A band-filling lower bound for the infinite-U Hubbard model on the two-leg ladder at n = 1/2

Spin-½ electrons move on an infinite one-dimensional lattice with sites A and B in each cell, and the operators c are projected so that no site is doubly occupied. Each cell's bonds, with the far end's cell offset in brackets, are of two types:
  α (legs): A–A(1), B–B(1), with t = 1
  β (rungs): A–B, with t = 1.5
Each site has three bonds.

  H = −Σ_bonds t T_ij,

with T_ij = Σ_σ (c†_iσ c_jσ + h.c.) and n_i = n_i↑ + n_i↓. There are n = 1/2 electrons per site, or 1 per cell, and e is the ground-state energy per site. How well does Pauli's principle for the projected operators bound e?

Bounds are rounded outwards (lower ones down, upper ones up), and a tiny safety margin can shift even round values. Gaps and percentages come from the printed numbers.

All sites are equivalent, so a ground state averaged over lattice symmetries and spin rotations has ⟨n_iσ⟩ = 1/4. The projected operators obey {c_iσ, c†_jσ} = δ_ij (1 − n_i,−σ), so a level ε of the hopping matrix holds at most 3/4 of an electron of each spin. For any μ,
  e ≥ 0.5μ + 2 avg f(ε), with f = min(0, τ) and τ = (3/4)(ε − μ),
where avg is the mean over the levels.

At wave number k the levels solve ε² + (4 cos k)ε − 0.25 + 2 cos 2k = 0. Let w sum the products of t over the walks of j steps from A to each site. By j:
    1: 1.5 on B; 1 on A(−1), A(1). Σw² = 4.25.
    2: 4.25 on A; 3 on B(−1), B(1); 1 on A(−2), A(2). Σw² = 38.0625.
    3: 12.375 on B; 9.75 on A(−1), A(1); 4.5 on B(−2), B(2); 1 on A(−3), A(3). Σw² ≈ 385.77.
    4: 38.0625 on A; 31.5 on B(−1), B(1); 17.5 on A(−2), A(2); 6 on B(−3), B(3); 1 on A(−4), A(4). Σw² ≈ 4119.8.
The moment M_j = avg ε^j is (−1)^j w at the start, and M_2j = Σw². So M_2 = 4.25, M_4 = 38.0625, M_6 ≈ 385.77 and M_8 ≈ 4119.8, and odd ones vanish. Numbers marked ≈ are rounded from exact fractions, which the later steps use.

A site's |t| add up to 3.5, so x = ε/3.5 lies in [−1, 1], and any polynomial p(x) ≤ f there gives a bound. It suffices that p ≤ 0 and p ≤ τ, which exact root isolation confirms. The mean of x^j is M_j/3.5^j, shown rounded where it is long.
  μ = −0.7: τ = 0.75ε + 0.525, p = −1.056x² + 0.89x − 0.188, and −0.35 + 2(−0.188 − 1.056 × 17/49) gives e ≥ −1.4588.
  μ = −0.7: τ = 0.75ε + 0.525, p = 0.716x⁴ + 0.415x³ − 1.703x² + 0.635x − 0.064, and −0.35 + 2(−0.064 − 1.703 × 17/49 + 0.716 × 87/343) gives e ≥ −1.2965.
  μ = −1.1: τ = 0.75ε + 0.825, p = 0.604x⁶ − 0.915x⁵ − 0.601x⁴ + 1.682x³ − 0.897x² + 0.133x − 0.007, and −0.55 + 2(−0.007 − 0.897 × 17/49 − 0.601 × 87/343 + 0.604 × 0.20985) gives e ≥ −1.2378.
For the last, with each entry rounded from its exact value:
ε | τ | f | p
−3.5 | −1.800 | −1.800 | −1.801
−2.625 | −1.144 | −1.144 | −1.186
−1.75 | −0.488 | −0.488 | −0.508
−0.875 | 0.169 | 0 | −0.124
0 | 0.825 | 0 | −0.007
0.875 | 1.481 | 0 | −0.007
1.75 | 2.138 | 0 | −0.011
2.625 | 2.794 | 0 | −0.002
3.5 | 3.450 | 0 | −0.001

Upper bounds come from trial states. Uncorrelated sites, filled at random, have energy 0. A Fermi sea with one fixed spin direction on each site (a net spin of 0.25 per site) gives e ≤ −0.8260. Matrix-product states of bond dimension 16, 40 and 100 give e ≤ −0.9649, −0.9682 and −0.9686. A gap is the distance from a lower bound to −0.9686, relative to the energy 0.9686 gained over the uncorrelated sites.

Higher degrees use longer walks:
highest degree allowed | μ | lower bound | gap | seconds
2 | −0.7 | −1.4588 | 51% | <0.1
4 | −0.7 | −1.2965 | 34% | <0.1
6 | −1.1 | −1.2378 | 28% | <0.1
8 | −0.89 | −1.2063 | 25% | 0.1
12 | −0.74 | −1.1856 | 22% | 0.2
16 | −0.68 | −1.1779 | 22% | 0.2
24 | −0.66 | −1.1711 | 21% | 0.4

Without the projection, the degree-24 bound on the free band is −1.3909, a gap of 44%. The table's last row closes 52% of that.

Anderson's bound instead spreads one cell of H − μN over equivalent terms of an operator h on the sites A0 B0 A1 B1 A2 B2, numbered from 1, and takes its lowest level over all particle numbers. Sites are named by position, so B1 is site B of cell 1. The best weights, at μ = 0.13, round to
  h = −2(T_13 + T_24 + T_35 + T_46)/4 − 0.29(T_12 + T_56)/2 − 1.21 T_34 − 0.08(n_1 + n_2 + n_5 + n_6)/4 − 0.18(n_3 + n_4)/2.
With 0, 1, 2, … electrons the lowest levels are about 0.00, −1.64, −2.158, −2.195, −2.14, −1.75, −0.26. The proved minimum gives e ≥ [−2.1949 + 0.13]/2 ≥ −1.0325.
Below, n varies, and new upper bounds are from mean-field states.
n | no projection | degree 24 | cluster | upper bound
1/8 | −0.4321 | −0.4312 | −0.4376 | −0.4125
1/4 | −0.8272 | −0.8127 | −0.7801 | −0.6933
1/2 | −1.3909 | −1.1711 | −1.0325 | −0.9686
3/4 | −1.6059 | −1.0163 | −0.7455 | −0.6933
7/8 | −1.6487 | −0.7299 | −0.4376 | −0.4125
The cluster beats the degree-24 bound at n = 1/4, 1/2, 3/4 and 7/8.

Result: −1.0325 ≤ e ≤ −0.9686, a gap of 6.6%. The lower bound comes from the cluster, as worked above. The best mean-field energy found, −0.8260, is too high by 0.1426 to 0.2065.